Magnetization curves of an Ising model on the bcc lattice, with J₁, J₂, J₃ and J₄

The infinite bcc lattice consists of the integer points (x, y, z) with all three coordinates even or all odd, with metric R² = x² + y² + z². Each site has a spin σ = ±1, and H = Σ J σᵢσⱼ, counting each pair once, with couplings labelled by symmetry class.

class | R² | example | pairs per site
1 | 3 | (0,0,0) to (1,1,1) | 4
2 | 4 | (0,0,0) to (2,0,0) | 3
3 | 8 | (0,0,0) to (2,2,0) | 6
4 | 11 | (0,0,0) to (3,1,1) | 12

Bound the least energy per site E₀ at each magnetization M from 0 to 1, for (J₁, J₂, J₃, J₄) = (3, 2, −1, 1), (5, −4, 2, −1), (4, 2, 1, 4) and (10, −7, 4, −1).

With spatial averages M = ⟨σ⟩ and C = ⟨σᵢσⱼ⟩, the energy per site is E = 4J₁C₁ + 3J₂C₂ + 6J₃C₃ + 12J₄C₄. An inequality that holds in every state of a small cluster can be averaged over all the cluster's symmetry images. That makes it a linear constraint on these moments in any configuration, periodic or not. Below, a, b, c, … are the values on a cluster's sites, in order, and brackets give the classes of their pairs. Coexisting domains of two structures attain the chord between their points (M, E). Kanamori's method proves a chord to be E₀ by writing E minus the chord as a sum of nonnegative terms.

For (3, 2, −1, 1), E = 12C₁ + 6C₂ − 6C₃ + 12C₄. A search of periodic cells suggests these structures, with moments (M, C₁, C₂, C₃, C₄):
I: σ = −1 only where x ≡ 0 mod 2 (2-site cell, B2 order); (0, −1, 1, 1, −1); E = −24
II: σ = −1 only where x + y + z ≡ 0 mod 4 (4-site cell, D0₃ order); (1/2, 0, 0, 1, 0); E = −6
III: σ = +1 everywhere; (1, 1, 1, 1, 1); E = 24

On the pair a (0,0,0), b (3,1,1) [in class 4], L₁ = ⟨(1−a)(1−b)⟩ = 1 − 2M + C₄ ≥ 0.
On the tetrahedron a (0,0,0), b (2,0,0), c (1,−1,1), d (1,1,1) [ac, ad, bc, bd in class 1; ab, cd in 2], ⟨(a+b+c+d−1)²⟩ = 5 − 8M + 8C₁ + 4C₂ ≥ 1, as the sum is odd, so L₂ = 1 − 2M + 2C₁ + C₂ ≥ 0.
Chord I–II is exact, as E − (36M − 24) = 12L₁ + 6L₂ + 6(1 − C₃) ≥ 0.
On (0,0,0), (2,0,0) [in class 2], L₃ = ⟨(1−a)(1−b)⟩ = 1 − 2M + C₂ ≥ 0.
On (0,0,0), (1,1,1) [in class 1], L₄ = ⟨(1−a)(1−b)⟩ = 1 − 2M + C₁ ≥ 0.
Chord II–III is exact, as E − (60M − 36) = 12L₁ + 6L₃ + 12L₄ + 6(1 − C₃) ≥ 0.

So in a field, with energy E − hM, M = 0 for 0 < h < 36, M = 1/2 for 36 < h < 60 and M = 1 for h > 60. A linear program at fixed M also bounds E₀, starting from the range that the one-site moment leaves each term alone (Fréchet's inequalities). The table gives its bound at the M of I and II as larger clusters are admitted, and the worst gap there, relative to the 24 by which I beats a random arrangement with the same M, which has E = 0.

M | 0 | 1/2 | gap
each term alone (Fréchet) | −36 | −6 | 50%
plus L on ≤ 4 sites | −24 | −6 | 0

For (5, −4, 2, −1), E = 20C₁ − 12C₂ + 12C₃ − 12C₄. The candidates are:
IV: σ = −1 only where 3x − z ≡ 0, 2 mod 8 (4-site cell); (0, −1/2, 1/3, 0, 1/6); E = −16
V: σ = −1 only where z ≡ 0 mod 3 (3-site cell, C11b order); (1/3, −1/3, 5/9, 1/9, 1/9); E = −40/3
III: M = 1, E = 8

On (−2,0,0), (0,0,0), (1,1,1) [bc in 1; ab in 2; ac in 4], (b+c−a)² ≥ 1 gives L₅ = 1 + C₁ − C₂ − C₄ ≥ 0.
On the centred tetrahedron a (0,0,0), b (2,2,0), c (1,1,1), d (2,0,2), e (0,2,2) [ac, bc, cd, ce in 1; ab, ad, ae, bd, be, de in 3], ⟨(a+b+2c+d+e−1)²⟩ = 9 − 12M + 16C₁ + 12C₃ ≥ 1, so L₆ = 2 − 3M + 4C₁ + 3C₃ ≥ 0.
On a (0,0,−2), b (0,−2,0), c (−2,0,0), d (0,0,0), e (1,1,1) [de in 1; ad, bd, cd in 2; ab, ac, bc in 3; ae, be, ce in 4], ⟨(a+b+c−d−e)²⟩ = 5 + 2C₁ − 6C₂ + 6C₃ − 6C₄ ≥ 1, so L₇ = 2 + C₁ − 3C₂ + 3C₃ − 3C₄ ≥ 0.
Chord IV–V is exact, as E − (8M − 16) = 8L₅ + (8/3)L₆ + (4/3)L₇ ≥ 0.
Chord V–III is exact, as E − (32M − 24) = 16L₄ + 4L₇ ≥ 0.
So M = 0 for 0 < h < 8, M = 1/3 for 8 < h < 32 and M = 1 for h > 32. At M = 0 the linear program's bound, with Fréchet's inequalities always kept, drops from −16 to −24 without L₅, −24 without L₆ and −22 without L₇. No other single L matters there.

For (4, 2, 1, 4), E = 16C₁ + 6C₂ + 6C₃ + 48C₄. The candidates are:
I: M = 0, E = −52
VI: σ = −1 only at (0,0,0), (2,0,0), (0,2,0), with periods (2,2,2), (2,−2,2), (−2,2,2) (8-site cell); (1/4, −1/2, 1/2, 1/2, −1/2); E = −26
VII: σ = −1 only at (0,0,0), with periods (0,2,0), (2,0,2), (2,0,−2) (4-site cell); (1/2, 0, 1/3, 1/3, 0); E = 4
VIII: σ = −1 only at (0,0,0), with periods (2,2,2), (2,−2,2), (−2,2,2) (8-site cell); (3/4, 1/2, 1/2, 1/2, 1/2); E = 38
III: M = 1, E = 76

On the tetrahedron a (0,0,0), b (3,1,1), c (1,3,1), d (0,0,2) [ad in 2; bc in 3; ab, ac, bd, cd in 4], ⟨(a+b+c+d−1)²⟩ = 5 − 8M + 2C₂ + 2C₃ + 8C₄ ≥ 1, so L₈ = 2 − 4M + C₂ + C₃ + 4C₄ ≥ 0.
Chord I–VI is exact, as E − (104M − 52) = 24L₁ + 16L₄ + 6L₈ ≥ 0.
On a (0,0,0), b (2,0,0), c (0,2,0), d (1,1,1), e (3,1,1), f (1,3,1), g (0,0,2), k (1,1,3) [ad, bd, be, cd, cf, dg, gk in 1; ab, ac, ag, de, df, dk in 2; bc, bg, cg, ef, ek, fk in 3; ae, af, ak, bf, bk, ce, ck, eg, fg in 4], ⟨(a+b+c+d+e+f+g+k−3)²⟩ = 17 − 48M + 14C₁ + 12C₂ + 12C₃ + 18C₄ ≥ 1, so L₉ = 8 − 24M + 7C₁ + 6C₂ + 6C₃ + 9C₄ ≥ 0.
Chord VI–VII is exact, as E − (120M − 56) = 39L₁ + 9L₄ + L₉ ≥ 0.
On the sites of L₉, ⟨(a+b+c+d+e+f+g+k−5)²⟩ = 33 − 80M + 14C₁ + 12C₂ + 12C₃ + 18C₄ ≥ 1, so L₁₀ = 16 − 40M + 7C₁ + 6C₂ + 6C₃ + 9C₄ ≥ 0.
Chord VII–VIII is exact, as E − (136M − 64) = 39L₁ + 9L₄ + L₁₀ ≥ 0.
On (0,0,0), (2,2,0) [in class 3], L₁₁ = ⟨(1−a)(1−b)⟩ = 1 − 2M + C₃ ≥ 0.
Chord VIII–III is exact, as E − (152M − 76) = 48L₁ + 6L₃ + 16L₄ + 6L₁₁ ≥ 0.
So M = 0 for 0 < h < 104, M = 1/4 for 104 < h < 120, M = 1/2 for 120 < h < 136, M = 3/4 for 136 < h < 152 and M = 1 for h > 152. At M = 0 the linear program's bound drops from −52 to −710/13 without L₈. No other single L matters there.

For (10, −7, 4, −1), E = 40C₁ − 21C₂ + 24C₃ − 12C₄. The candidates are:
IV: M = 0, E = −29
V: M = 1/3, E = −71/3
IX: σ = −1 only where 2x + z ≡ 0 mod 5 (5-site cell); (3/5, 1/5, 7/15, 1/5, 7/15); E = −13/5
III: M = 1, E = 31

On a (0,0,0), b (2,0,0), c (0,2,0), d (1,1,1), e (0,0,2) [ad, bd, cd, de in 1; ab, ac, ae in 2; bc, be, ce in 3], ⟨(b+c+d+e−a)²⟩ = 5 + 4C₁ − 6C₂ + 6C₃ ≥ 1, so L₁₂ = 2 + 2C₁ − 3C₂ + 3C₃ ≥ 0.
On a (1,1,−1), b (0,0,0), c (2,0,0), d (0,2,0), e (1,−1,1), f (−1,1,1), g (1,1,1), k (0,0,2), add these lines, whose means follow the arrows:
  −(a + b + c + d + e + f + g + k) → −8M
  ab + ac + ad + be + bf + ce + cg + df + dg + ek + fk + gk → 12C₁
  ae + af + cd + ck + dk + ef → 6C₃
Over 2⁸ states the least sum is −6, so L₁₃ = 3 − 4M + 6C₁ + 3C₃ ≥ 0.
Chord IV–V is exact, as E − (16M − 29) = 12L₅ + 4L₆ + 3L₁₂ + L₁₃ ≥ 0.
On the tetrahedron a (0,0,0), b (2,0,0), c (0,2,0), d (0,0,2) [ab, ac, ad in 2; bc, bd, cd in 3], ⟨(b+c+d−a−1)²⟩ = 5 − 4M − 6C₂ + 6C₃ ≥ 1, so L₁₄ = 2 − 2M − 3C₂ + 3C₃ ≥ 0.
On the sites of L₆, ⟨(a+b+c+d+e−2)²⟩ = 9 − 20M + 8C₁ + 12C₃ ≥ 1, so L₁₅ = 2 − 5M + 2C₁ + 3C₃ ≥ 0.
Chord V–IX is exact, as E − (79M − 50) = 34L₄ + 4L₇ + 3L₁₄ + L₁₅ ≥ 0.
Chord IX–III is exact, as E − (84M − 53) = 36L₄ + 4L₇ + 3L₁₁ + 3L₁₄ ≥ 0.
So M = 0 for 0 < h < 16, M = 1/3 for 16 < h < 79, M = 3/5 for 79 < h < 84 and M = 1 for h > 84. At M = 0 the linear program's bound drops from −29 to −41 without L₅, −32 without L₁₂ and −59/2 without L₁₃. No other single L matters there.

The searches whose results were kept took 0.2 s, with candidate clusters and inequalities already listed.